Anticommuting sets for the transverse-field Ising model on an infinite chain of period three

Each site has a spin ½ with Pauli matrices X, Y, Z, and a string is a product of these. H is the sum of h over all shifts of the site numbers by multiples of 3. Enclose the ground-state energy per cell, e₀, for
  (a) h = Z₁Z₂ + 4Z₂Z₃ + Z₃Z₄ − X₁ − X₂ − X₃
  (b) h = −2Z₁Z₂ + 3Z₂Z₃ + 3Z₃Z₄ − 4X₁ − X₂ − 4X₃
  (c) h = 4Z₁Z₂ + Z₂Z₃ + Z₃Z₄ − 2X₁ − 2X₂ − 5X₃

Bounds are rounded outwards (lower ones down, upper ones up). Percentages come from the rounded numbers as printed.

(a) Giving each term its own lowest eigenvalue, e₀ ≥ −9. After averaging the state over shifts, a string and its shifts have the same mean. These terms anticommute:
  Z₁Z₂ with X₁, X₂
  Z₂Z₃ with X₂, X₃
  Z₃Z₄ with X₃, X₄
A sum Σ aP of mutually anticommuting strings squares to Σ a², so it is at least −√(Σ a²). Splitting the terms into such groups,
  −X₁ + Z₁Z₂ ≥ −√(1 + 1) = −√2
  −X₂ + 4Z₂Z₃ ≥ −√(1 + 16) = −√17
  −X₃ + Z₃Z₄ ≥ −√(1 + 1) = −√2
and e₀ ≥ −2√2 − √17 ≥ −6.9516.

Putting a = ⟨P⟩ gives Σ⟨P⟩² ≤ 1 on any such set. These inequalities can be added with weights, even where the sets overlap. The weighted sets
  1 × {Z₁Z₂, X₁}
  2 × {Z₂Z₃, X₂}
  2 × {Z₂Z₃, X₃}
  1 × {Z₃Z₄, X₄}
add up to ⟨Z₁Z₂⟩² + 4⟨Z₂Z₃⟩² + ⟨Z₃Z₄⟩² + 2⟨X₁⟩² + 2⟨X₂⟩² + 2⟨X₃⟩² ≤ 6. By Cauchy–Schwarz, with each squared coupling divided by its coefficient in that sum,
  ⟨h⟩² ≤ 6·(1 + 16/4 + 1 + 1/2 + 1/2 + 1/2) = 45,
so e₀ ≥ −3√5 ≥ −6.7083.

For an upper bound, start from the uniform mixture with Z₁Z₂ = Z₂Z₃ = Z₃Z₄ = −1, repeated every three sites. With c = cos θ and s = sin θ, U = exp(iθG/2) has U†PU = cP + i·sPG if P anticommutes with G. Apply U, with all its repeats, in turn for
  G = Z₃Y₄, c₁ = 15/17, s₁ = 8/17
  G = Z₂Y₃, c₂ = 40/41, s₂ = 9/41
  G = Y₂Z₃, c₃ = 40/41, s₃ = 9/41
Only products of the fixed strings have nonzero means in the starting state, so ⟨Z₁Z₂⟩ = −c₁c₃ = −600/697, ⟨Z₂Z₃⟩ = −c₂c₃ = −1600/1681, ⟨Z₃Z₄⟩ = −c₁c₂ = −600/697, ⟨X₁⟩ = s₁ = 8/17, ⟨X₂⟩ = c₂s₃ = 360/1681, ⟨X₃⟩ = s₂c₃ = 360/1681. This gives ⟨h⟩ = −600/697 + 4·(−1600/1681) − 600/697 − 8/17 − 360/1681 − 360/1681 ≤ −6.4278.

Hence −6.7083 ≤ e₀ ≤ −6.4278, a gap of 4.4% of the trial energy's depth below the spectrum's mean (at 0). A ring of 12 sites gives −6.451 (uncertified).

(b) Term by term, e₀ ≥ −17. Grouping the terms,
  −X₂ − 2Z₁Z₂ ≥ −√(1 + 4) = −√5
  −4X₃ + 3Z₂Z₃ ≥ −√(16 + 9) = −5
  −4X₄ + 3Z₃Z₄ ≥ −√(16 + 9) = −5
and e₀ ≥ −10 − √5 ≥ −12.2361.

The weighted sets
  4 × {Z₁Z₂, X₁}
  2 × {Z₂Z₃, X₂}
  4 × {Z₂Z₃, X₃}
  3 × {Z₃Z₄, X₃}
  3 × {Z₃Z₄, X₄}
add up to 4⟨Z₁Z₂⟩² + 6⟨Z₂Z₃⟩² + 6⟨Z₃Z₄⟩² + 7⟨X₁⟩² + 2⟨X₂⟩² + 7⟨X₃⟩² ≤ 16. By Cauchy–Schwarz,
  ⟨h⟩² ≤ 16·(4/4 + 9/6 + 9/6 + 16/7 + 1/2 + 16/7) = 1016/7,
so e₀ ≥ −12.0476.

For an upper bound, take these blocks side by side (unnormalized, with Z = 1 on ↑), repeated every three sites:
  2|↑⟩ + 5|↓⟩ on site 1, with ⟨X₁⟩ = 20/29, ⟨Z₁⟩ = −21/29
  |↑⟩ + 7|↓⟩ on site 2, with ⟨X₂⟩ = 7/25, ⟨Z₂⟩ = −24/25
  3|↑⟩ + |↓⟩ on site 3, with ⟨X₃⟩ = 3/5, ⟨Z₃⟩ = 4/5
A term's mean is the product of its parts' means in the blocks. This gives ⟨h⟩ = −2·(−21/29)·(−24/25) + 3·(−24/25)·(4/5) + 3·(4/5)·(−21/29) − 4·(20/29) − 7/25 − 4·(3/5) ≤ −10.8708.

Hence −12.0476 ≤ e₀ ≤ −10.8708, a gap of 11% of the trial energy's depth below the spectrum's mean (at 0). A ring of 12 sites gives −11.074.

(c) Term by term, e₀ ≥ −15. Grouping the terms,
  −2X₁ + 4Z₁Z₂ ≥ −√(4 + 16) = −2√5
  −2X₂ + Z₂Z₃ ≥ −√(4 + 1) = −√5
  −5X₃ + Z₃Z₄ ≥ −√(25 + 1) = −√26
and e₀ ≥ −3√5 − √26 ≥ −11.8073.

The weighted sets
  1 × {Z₁Z₂, X₁}
  1 × {Z₁Z₂, X₂}
  1 × {Z₂Z₃, X₃}
  1 × {Z₃Z₄, X₃}
add up to 2⟨Z₁Z₂⟩² + ⟨Z₂Z₃⟩² + ⟨Z₃Z₄⟩² + ⟨X₁⟩² + ⟨X₂⟩² + 2⟨X₃⟩² ≤ 4. By Cauchy–Schwarz,
  ⟨h⟩² ≤ 4·(16/2 + 1 + 1 + 4 + 4 + 25/2) = 122,
so e₀ ≥ −√122 ≥ −11.0454.

For an upper bound, take the state, repeated every three sites:
  2|↑↑↑⟩ + 2|↑↑↓⟩ + 5|↑↓↑⟩ + 4|↑↓↓⟩ + 4|↓↑↑⟩ + 5|↓↑↓⟩ + 2|↓↓↑⟩ + 2|↓↓↓⟩ on sites 1, 2 and 3, with ⟨X₁⟩ = ⟨X₂⟩ = 36/49, ⟨Z₁⟩ = ⟨Z₃⟩ = 0, ⟨X₃⟩ = 48/49, ⟨Z₁Z₂⟩ = −33/49, ⟨Z₂Z₃⟩ = −9/49
This gives ⟨h⟩ = 4·(−33/49) − 9/49 − 2·(36/49) − 2·(36/49) − 5·(48/49) = −75/7 ≤ −10.7142.

Hence −11.0454 ≤ e₀ ≤ −10.7142, a gap of 3.1% of the trial energy's depth below the spectrum's mean (at 0). A ring of 12 sites gives −10.823.